The one-dimensional soft-Coulomb model of [He–Li–H]²⁺

Four electrons on a continuous line repel by w(r) = 1/√(r² + 0.5625), in atomic units. Fixed nuclei of charges 2, 3 and 1 at x = −3.25, 0.75 and 3.25 attract each with v(x) = −2/√((x + 3.25)² + 0.5625) − 3/√((x − 0.75)² + 0.5625) − 1/√((x − 3.25)² + 0.5625). E is the lowest singlet, and E′ the lowest triplet. Nuclear repulsion is not included.

Bounds, including those on v and orbital energies, are rounded outwards (lower ones down, upper ones up). Gaps come from the printed numbers.

Cutting the line at ±10 with Neumann conditions can only lower E, and v ≥ −0.649 outside. With one, two, three or four electrons out there, their repulsion dropped and the rest bounded as below, the energy is at least −9.162 − 0.649 = −9.811, −6.856 − 2 × 0.649 = −8.154, −3.918 − 3 × 0.649 = −5.865 or −4 × 0.649 = −2.596. So a lower bound for |x| < 10 holds on the whole line, up to −9.811.

At the nuclei, v(−3.25) = −8/3 − 3/√16.5625 − 1/√42.8125 = −3.557, v(0.75) = −2/√16.5625 − 4 − 1/√6.8125 = −4.875 and v(3.25) = −2/√42.8125 − 3/√6.8125 − 4/3 = −2.788. Inside the cuts, orbitals 1 to 6 have energies of at least −3.918, −2.861, −2.665, −2.190, −1.783, −1.396. Dropping w gives E ≥ −2 × 3.918 − 2 × 2.861 = −13.558.

A preliminary trial state gives E ≤ −10.55. Bazley's inequality w ≥ P[P(w + c)⁻¹P]⁻¹P − c holds for any projection P and shift c > 0. If P keeps the orbital products with energy under the cutoff −10.55 + 6c, all others stay at or above −10.55, and a finite matrix gives the bound. Projected singly, the pairs in the orbitals (1,1,2,2), even or odd under exchange, would trade means for harmonic means:
pair | number | ⟨w⟩ | 1/⟨1/(w + 0.1)⟩ − 0.1
(1,1) even | 1 | 1.012 | 0.933
(1,2) odd | 3 | 0.331 − 0.014 ≈ 0.317 | 0.284
(1,2) even | 1 | 0.331 + 0.014 ≈ 0.345 | 0.291
(2,2) even | 1 | 0.828 | 0.644
First order is about −13.558 + 1.012 + 3 × 0.317 + 0.345 + 0.828 ≈ −10.422. The cutoff −9.95 keeps 101 singlets and gives −10.594. The best trial state's main configurations in the first eight orbitals have these uncertified weights.
orbitals | energy | in that matrix's lowest state | in the best trial state
(1,1,2,2) | −2 × 3.918 − 2 × 2.861 = −13.558 | 0.8699 | 0.8606
(1,1,2,4) | −2 × 3.918 − 2.861 − 2.190 = −12.887 | 0.0630 | 0.0634
(1,2,2,3) | −3.918 − 2 × 2.861 − 2.665 = −12.305 | 0.0221 | 0.0230
(1,1,2,6) | −2 × 3.918 − 2.861 − 1.396 = −12.093 | 0.0158 | 0.0170
(1,1,3,3) | −2 × 3.918 − 2 × 2.665 = −13.166 | 0.0085 | 0.0093
(1,2,2,4) | −3.918 − 2 × 2.861 − 2.190 = −11.830 | 0.0058 | 0.0074
(1,1,3,5) | −2 × 3.918 − 2.665 − 1.783 = −12.284 | 0.0030 | 0.0033
all others | – | 0.0119 | 0.0160

Rayleigh–Ritz with walls at ±10 gives upper bounds, and gaps are relative to w's effect, 3.00.
c | cutoff | Neumann states | lower | upper | gap | time
0.1 | −9.95 | 101 | −10.594 | −10.557 | 1.2% | 0.22 s
0.3 | −8.75 | 271 | −10.578 | −10.561 | 0.57% | 0.39 s
0.7 | −6.35 | 1259 | −10.5675 | −10.5630 | 0.15% | 2.3 s
So −10.5675 ≤ E ≤ −10.5630. Removing electrons in turn (the least spin is lowest, by Lieb–Mattis) leaves [He–Li–H]³⁺ in [−9.1596, −9.1569], costing 1.4034 to 1.4106, then [He–Li–H]⁴⁺ in [−6.85535, −6.85533], costing 2.30155 to 2.30427, then [He–Li–H]⁵⁺ in [−3.91791, −3.91790], costing 2.93742 to 2.93745.

The same method encloses the other state.
state | bound without w (inside the cuts) | main orbitals and weight | lower | upper | minus E
lowest triplet | −13.362 | (1,1,2,3), 66% | −10.4944 | −10.4870 | [0.0686, 0.0805]

Moving the three nuclei gives:
spacings | nuclear repulsion | that plus E | E′ − E
3, 1.5 | 3w(1.5) + 6w(3) + 2w(4.5) = 4.1675 | [−7.6038, −7.5962] | [0.2391, 0.2549]
3.5, 2 | 3w(2) + 6w(3.5) + 2w(5.5) = 3.4410 | [−7.6401, −7.6326] | [0.1300, 0.1453]
4, 2.5 | 3w(2.5) + 6w(4) + 2w(6.5) = 2.92936 | [−7.6382, −7.6336] | [0.0686, 0.0805]
4.5, 3 | 3w(3) + 6w(4.5) + 2w(7.5) = 2.5507 | [−7.655, −7.637] | [0.034, 0.069]
5.5, 4 | 3w(4) + 6w(5.5) + 2w(9.5) = 2.0279 | [−7.691, −7.670] | [0.038, 0.076]